A one-dimensional mixture of five Bose gases with contact repulsion

Spinless particles fill an infinite line, with ħ = 1, total density 1 and pair potentials λc δ(x − x′). We bound the ground-state energy per particle, E, at λ = 0.05, 0.1, 1 and 10.

Species | Density | Mass | c with A | c with B | c with C | c with D | c with E
A (boson) | 0.2 | 1 | 3 | 3 | 0 | 3 | 0
B (boson) | 0.1 | 1 | 3 | 6 | 1 | 4 | 2
C (boson) | 0.3 | 1.25 | 0 | 1 | 8 | 1 | 0
D (boson) | 0.3 | 4 | 3 | 4 | 1 | 4 | 1
E (boson) | 0.1 | 2 | 0 | 2 | 0 | 1 | 6

Bounds on E and e(γ) are rounded outwards (lower ones down, upper ones up). Gaps come from the printed numbers.

A Lieb–Liniger gas of density n, inverse mass μ and coupling g has the energy density μn³e(γ)/2, with γ = g/(μn). Here e rises from γ at weak coupling to π²/3, and is enclosed from its integral equation, at the unrounded γ. The lowest state of any symmetry is bosonic, so this is a lower bound for any set of species that share μ and g. Split H into such pieces, where the μ's of those that hold a species add to at most its 1/mass, and the g's of those that hold a pair to at most its λc. The pieces' energies add to a lower bound.

λ | Piece | n | μ | g | γ | e(γ) ≥ | Energy
0.05 | ABD | 0.6 | 0.18 | 0.15 | 1.39 | 0.8161 | 0.01586
0.05 | BCD | 0.7 | 0.065 | 0.05 | 1.10 | 0.6866 | 0.00765
0.05 | BE | 0.2 | 0.35 | 0.1 | 1.43 | 0.8327 | 0.00117
0.05 | C | 0.3 | 0.735 | 0.35 | 1.59 | 0.8973 | 0.00890
0.05 | E | 0.1 | 0.15 | 0.2 | 13.3 | 2.501 | 0.00019
So E ≥ 0.0337. Unused coupling: DE 0.05.
0.1 | ABD | 0.6 | 0.17 | 0.288 | 2.82 | 1.304 | 0.02394
0.1 | BCD | 0.7 | 0.071 | 0.1 | 2.01 | 1.054 | 0.01283
0.1 | BDE | 0.5 | 0.005 | 0.012 | 4.80 | 1.735 | 0.00054
0.1 | AB | 0.3 | 0.32 | 0.012 | 0.125 | 0.1072 | 0.00046
0.1 | BE | 0.2 | 0.432 | 0.188 | 2.18 | 1.109 | 0.00192
0.1 | C | 0.3 | 0.729 | 0.7 | 3.20 | 1.403 | 0.01381
0.1 | E | 0.1 | 0.063 | 0.4 | 63.5 | 3.092 | 0.00010
So E ≥ 0.0536. Unused coupling: AD 0.012, DE 0.088.
1 | ABD | 0.6 | 0.1 | 1.2 | 20.0 | 2.724 | 0.0294
1 | BCD | 0.7 | 0.146 | 1 | 9.78 | 2.295 | 0.0575
1 | AB | 0.3 | 0.75 | 1.68 | 7.47 | 2.093 | 0.0212
1 | A | 0.2 | 0.15 | 0.12 | 4.00 | 1.584 | 0.0010
1 | B | 0.1 | 0.004 | 2.12 | 5300 | 3.287 | 7×10⁻⁶
1 | C | 0.3 | 0.654 | 7 | 35.7 | 2.951 | 0.0261
1 | D | 0.3 | 0.004 | 1.8 | 1500 | 3.281 | 0.0002
1 | E | 0.1 | 0.5 | 6 | 120 | 3.182 | 0.0008
So E ≥ 0.136. Unused coupling: AB 0.12, AD 1.8, BD 1.8, BE 2, DE 1.
10 | BCD | 0.7 | 0.25 | 7.2 | 41.1 | 2.992 | 0.1283
10 | AB | 0.3 | 0.44 | 19 | 144 | 3.200 | 0.0190
10 | BC | 0.4 | 0.308 | 2.75 | 22.3 | 2.775 | 0.0274
10 | A | 0.2 | 0.56 | 11 | 98.2 | 3.159 | 0.0071
10 | B | 0.1 | 0.002 | 31.05 | 155000 | 3.288 | 3×10⁻⁶
10 | C | 0.3 | 0.242 | 70.05 | 965 | 3.276 | 0.0107
10 | E | 0.1 | 0.5 | 60 | 1200 | 3.278 | 0.0008
So E ≥ 0.193. Unused coupling: AB 11, AD 30, BC 0.05, BD 32.8, BE 20, CD 2.8, DD 32.8, DE 10.

From above, a group of species shares one Lieb–Liniger wavefunction, with μ averaged over its particles and g over its pairs. Groups that overlap are independent, and add the mean field λc n n′ for each two of their species. Separate domains divide the line; n is then the density inside one, and its energy is weighted by its share.

λ | Group | Domain (share) | n | μ | g | γ | e(γ) ≤ | Energy
0.05 | ABD | 1 (1) | 0.6 | 0.625 | 0.175 | 0.467 | 0.3454 | 0.02331
0.05 | C | 1 (1) | 0.3 | 0.8 | 0.4 | 1.67 | 0.9284 | 0.01003
0.05 | E | 1 (1) | 0.1 | 0.5 | 0.3 | 6.00 | 1.919 | 0.00048
Mean field adds 0.00850, so E ≤ 0.0424.
0.1 | ABD | 1 (1) | 0.6 | 0.625 | 0.35 | 0.933 | 0.6062 | 0.04092
0.1 | C | 1 (1) | 0.3 | 0.8 | 0.8 | 3.33 | 1.436 | 0.01551
0.1 | E | 1 (1) | 0.1 | 0.5 | 0.6 | 12.0 | 2.435 | 0.00061
Mean field adds 0.01700, so E ≤ 0.0741.
1 | A | 1 (0.52) | 5/13 | 1 | 3 | 7.80 | 2.1270 | 0.0315
1 | C | 1 (0.52) | 15/26 | 0.8 | 8 | 17.3 | 2.6521 | 0.1059
1 | E | 1 (0.52) | 5/26 | 0.5 | 6 | 62.4 | 3.0890 | 0.0029
1 | B | 2 (0.16) | 0.625 | 1 | 6 | 9.60 | 2.2818 | 0.0446
1 | D | 3 (0.32) | 15/16 | 0.25 | 4 | 17.1 | 2.6439 | 0.0871
So E ≤ 0.272.
10 | A | 1 (0.52) | 5/13 | 1 | 30 | 78.0 | 3.128 | 0.0463
10 | C | 1 (0.52) | 15/26 | 0.8 | 80 | 173 | 3.216 | 0.1284
10 | E | 1 (0.52) | 5/26 | 0.5 | 60 | 624 | 3.269 | 0.0030
10 | B | 2 (0.17) | 10/17 | 1 | 60 | 102 | 3.165 | 0.0548
10 | D | 3 (0.31) | 30/31 | 0.25 | 40 | 165 | 3.212 | 0.1128
So E ≤ 0.346.

Method | λ = 0.05 | λ = 0.1 | λ = 1 | λ = 10
E ≥, pieces of one species (0.04 s per λ) | 0.0174 | 0.0266 | 0.054 | 0.061
E ≥, pieces of up to two species (0.1 s) | 0.0278 | 0.0440 | 0.114 | 0.164
E ≥, pieces of up to three species (0.2 s) | 0.0337 | 0.0536 | 0.136 | 0.193
E ≥, pieces of up to four species (0.2 s) | 0.0337 | 0.0536 | 0.136 | 0.193
E ≥, pieces of up to five species (0.2 s) | 0.0337 | 0.0536 | 0.136 | 0.193
E ≤, all independent | 0.0440 | 0.0797 | 0.585 | 5.362
E ≤, one group | 0.0496 | 0.0916 | 0.497 | 0.982
E ≤, all apart | 0.0957 | 0.1674 | 0.637 | 0.947
E ≤, best grouping | 0.0424 | 0.0741 | 0.272 | 0.346
best gap/upper bound | 21% | 28% | 50% | 44%